Uncertainty principles compared for an inverse-square-plus-quartic potential in three dimensions

(a) A particle in three dimensions has H = −∇² + V with V = r⁴/4 + 4/r² (ħ²/2m = 1). E₀ is its lowest energy with angular momentum ℓ = 1. Find which inequalities for the kinetic energy T bound E₀, and how well.
(b) As in (a), with V = r⁴/4 + 6/r² and ℓ = 2.
(c) As in (a), with V = r⁴/4 + 8/r² and ℓ = 3.

Bounds are rounded outwards (lower ones down, upper ones up). Gaps and percentages come from the rounded numbers as printed.

(a) Writing ψ = rYf(r), with Y a spherical harmonic, makes f a radial function in 5 dimensions, with ∇²f = f″ + 4f′/r and weight r⁴.

The radial field r^q has divergence (q + 4)r^(q − 1), so Cauchy–Schwarz gives 4T⟨r^(2q)⟩ ≥ (q + 4)²⟨r^(q − 1)⟩². The power means ⟨r^k⟩^(1/k) grow with k.

Hardy, q = −1. T ≥ (9/4)⟨1/r²⟩, so H ≥ U = r⁴/4 + 25/(4r²), and
  r²(U − 4) = r⁶/4 − 4r² + 25/4 = (1/4)r²(r² − 2)² + (r² − 5/2)² ≥ 0
gives E₀ ≥ 4.

Coulomb, q = 0. With s = 1/⟨1/r⟩, T ≥ 4/s², while ⟨r⁴⟩ ≥ s⁴ and ⟨1/r²⟩ ≥ 1/s². So ⟨H⟩ ≥ F = s⁴/4 + 8/s², and
  s²(F − 19/4) = s⁶/4 − 19s²/4 + 8 = (s² − 5/2)²(s²/4 + 39/32) + (1/32)(s² − 7/2)² ≥ 0
gives E₀ ≥ 19/4 = 4.75.

Heisenberg, q = 1. With s = √⟨r²⟩, T ≥ 25/(4s²), while ⟨r⁴⟩ ≥ s⁴ and ⟨1/r²⟩ ≥ 1/s². So ⟨H⟩ ≥ F = s⁴/4 + 41/(4s²), and
  s²(F − 28/5) = s⁶/4 − 28s²/5 + 41/4 = (1/4)s²(s² − 8/3)² + (4/3)(s² − 83/30)² + 119/2700 ≥ 0
gives E₀ ≥ 28/5 = 5.6.

Upper bound. The mean energy of any trial state is at least E₀. The state f = r e^(−ar²/2) has ⟨rⁿ⁺²⟩/⟨rⁿ⟩ = (n + 7)/(2a), and kinetic energy 19a/10. So ⟨H⟩ = 19a/10 + 63/(16a²) + 8a/5, which has a minimum near a = 1.31, and a = 4/3 gives E₀ ≤ 38/15 + 567/256 + 32/15 = 5285/768 < 6.882.

A more flexible state does better. Take f = (1 + r²/2)φ with φ = r e^(−7r²/8), so that f′/φ = −7r³/8 − r/4 + 1/r. Averaging over the normalized φ², ⟨rⁿ⁺²⟩/⟨rⁿ⟩ = 2(n + 7)/7, so ⟨1/r²⟩ = 7/10, ⟨r²⟩ = 2, ⟨r⁴⟩ = 36/7, ⟨r⁶⟩ = 792/49 and ⟨r⁸⟩ = 20592/343. Then
  norm = ⟨r⁴/4 + r² + 1⟩ = 9/7 + 2 + 1 = 30/7
  kinetic = ⟨49r⁶/64 + 7r⁴/16 − 27r²/16 − 1/2 + 1/r²⟩ = 99/8 + 9/4 − 27/8 − 1/2 + 7/10 = 229/20
  potential = ⟨r⁸/16 + r⁶/4 + r⁴/4 + r² + 4 + 4/r²⟩ = 1287/343 + 198/49 + 9/7 + 2 + 4 + 14/5 = 30662/1715
and E₀ ≤ (229/20 + 30662/1715)/(30/7) = 13413/1960 < 6.844.

So 5.600 ≤ E₀ ≤ 6.844, a gap of 32% of the height above the bottom of the well (3.83). Numerically (uncertified) E₀ ≈ 6.8303. On the same scale the lower bounds 4.000, 4.750 and 5.600 miss it by 74%, 54% and 32%, and the upper bounds 6.882 and 6.844 by 1.3% and 0.36%.

(b) Writing ψ = r²Yf(r), with Y a spherical harmonic, makes f a radial function in 7 dimensions, with ∇²f = f″ + 6f′/r and weight r⁶.

The radial field r^q has divergence (q + 6)r^(q − 1), so Cauchy–Schwarz gives 4T⟨r^(2q)⟩ ≥ (q + 6)²⟨r^(q − 1)⟩².

Hardy, q = −1. T ≥ (25/4)⟨1/r²⟩, so H ≥ U = r⁴/4 + 49/(4r²), and
  r²(U − 101/16) = r⁶/4 − 101r²/16 + 49/4 = (r² − 3)²(r²/4 + 47/64) + (49/64)(r² − 19/7)² ≥ 0
gives E₀ ≥ 101/16 > 6.312.

Coulomb, q = 0. With s = 1/⟨1/r⟩, T ≥ 9/s², while ⟨r⁴⟩ ≥ s⁴ and ⟨1/r²⟩ ≥ 1/s². So ⟨H⟩ ≥ F = s⁴/4 + 15/s², and
  s²(F − 36/5) = s⁶/4 − 36s²/5 + 15 = (s² − 3)²(s²/4 + 93/80) + (27/80)(s² − 11/3)² ≥ 0
gives E₀ ≥ 36/5 = 7.2.

Heisenberg, q = 1. With s = √⟨r²⟩, T ≥ 49/(4s²), while ⟨r⁴⟩ ≥ s⁴ and ⟨1/r²⟩ ≥ 1/s². So ⟨H⟩ ≥ F = s⁴/4 + 73/(4s²), and
  s²(F − 33/4) = s⁶/4 − 33s²/4 + 73/4 = (s² − 10/3)²(s²/4 + 71/48) + (3/16)(s² − 28/9)² ≥ 0
gives E₀ ≥ 33/4 = 8.25.

Upper bound. Take f = φ = r^(11/6) e^(−5r²/6), so that f′/φ = 11/(6r) − 5r/3. Averaging over the normalized φ², ⟨rⁿ⁺²⟩/⟨rⁿ⟩ = (3n + 32)/10, so ⟨1/r²⟩ = 5/13, ⟨r²⟩ = 16/5 and ⟨r⁴⟩ = 304/25. Then
  kinetic = ⟨25r²/9 − 55/9 + 121/(36r²)⟩ = 80/9 − 55/9 + 605/468 = 635/156
  potential = ⟨r⁴/4 + 6/r²⟩ = 76/25 + 30/13 = 1738/325
and E₀ ≤ 635/156 + 1738/325 = 36731/3900 < 9.419.

So 8.250 ≤ E₀ ≤ 9.419, a gap of 21% of the height above the bottom of the well (5.47). Numerically (uncertified) E₀ ≈ 9.4012. On the same scale the lower bounds 6.312, 7.200 and 8.250 miss it by 56%, 40% and 21%, and the upper by 0.33%.

(c) Writing ψ = r³Yf(r), with Y a spherical harmonic, makes f a radial function in 9 dimensions, with ∇²f = f″ + 8f′/r and weight r⁸.

The radial field r^q has divergence (q + 8)r^(q − 1), so Cauchy–Schwarz gives 4T⟨r^(2q)⟩ ≥ (q + 8)²⟨r^(q − 1)⟩².

Hardy, q = −1. T ≥ (49/4)⟨1/r²⟩, so H ≥ U = r⁴/4 + 81/(4r²), and
  r²(U − 53/6) = r⁶/4 − 53r²/6 + 81/4 = (r² − 10/3)²(r²/4 + 2/3) + (r² − 43/12)² + 1/432 ≥ 0
gives E₀ ≥ 53/6 > 8.833.

Coulomb, q = 0. With s = 1/⟨1/r⟩, T ≥ 16/s², while ⟨r⁴⟩ ≥ s⁴ and ⟨1/r²⟩ ≥ 1/s². So ⟨H⟩ ≥ F = s⁴/4 + 24/s², and
  s²(F − 79/8) = s⁶/4 − 79s²/8 + 24 = (s² − 11/3)²(s²/4 + 167/96) + (3/32)(s² − 23/9)² ≥ 0
gives E₀ ≥ 79/8 = 9.875.

Heisenberg, q = 1. With s = √⟨r²⟩, T ≥ 81/(4s²), while ⟨r⁴⟩ ≥ s⁴ and ⟨1/r²⟩ ≥ 1/s². So ⟨H⟩ ≥ F = s⁴/4 + 113/(4s²), and
  s²(F − 11) = s⁶/4 − 11s² + 113/4 = (s² − 4)²(s²/4 + 1) + (s² − 7/2)² ≥ 0
gives E₀ ≥ 11.

Upper bound. Take f = φ = r² e^(−7r²/8), so that f′/φ = 2/r − 7r/4. Averaging over the normalized φ², ⟨rⁿ⁺²⟩/⟨rⁿ⟩ = 2(n + 13)/7, so ⟨1/r²⟩ = 7/22, ⟨r²⟩ = 26/7 and ⟨r⁴⟩ = 780/49. Then
  kinetic = ⟨49r²/16 − 7 + 4/r²⟩ = 91/8 − 7 + 14/11 = 497/88
  potential = ⟨r⁴/4 + 8/r²⟩ = 195/49 + 28/11 = 3517/539
and E₀ ≤ 497/88 + 3517/539 = 52489/4312 < 12.173.

So 11.000 ≤ E₀ ≤ 12.173, a gap of 16% of the height above the bottom of the well (7.40). Numerically (uncertified) E₀ ≈ 12.1590. On the same scale the lower bounds 8.833, 9.875 and 11.000 miss it by 45%, 31% and 16%, and the upper by 0.19%.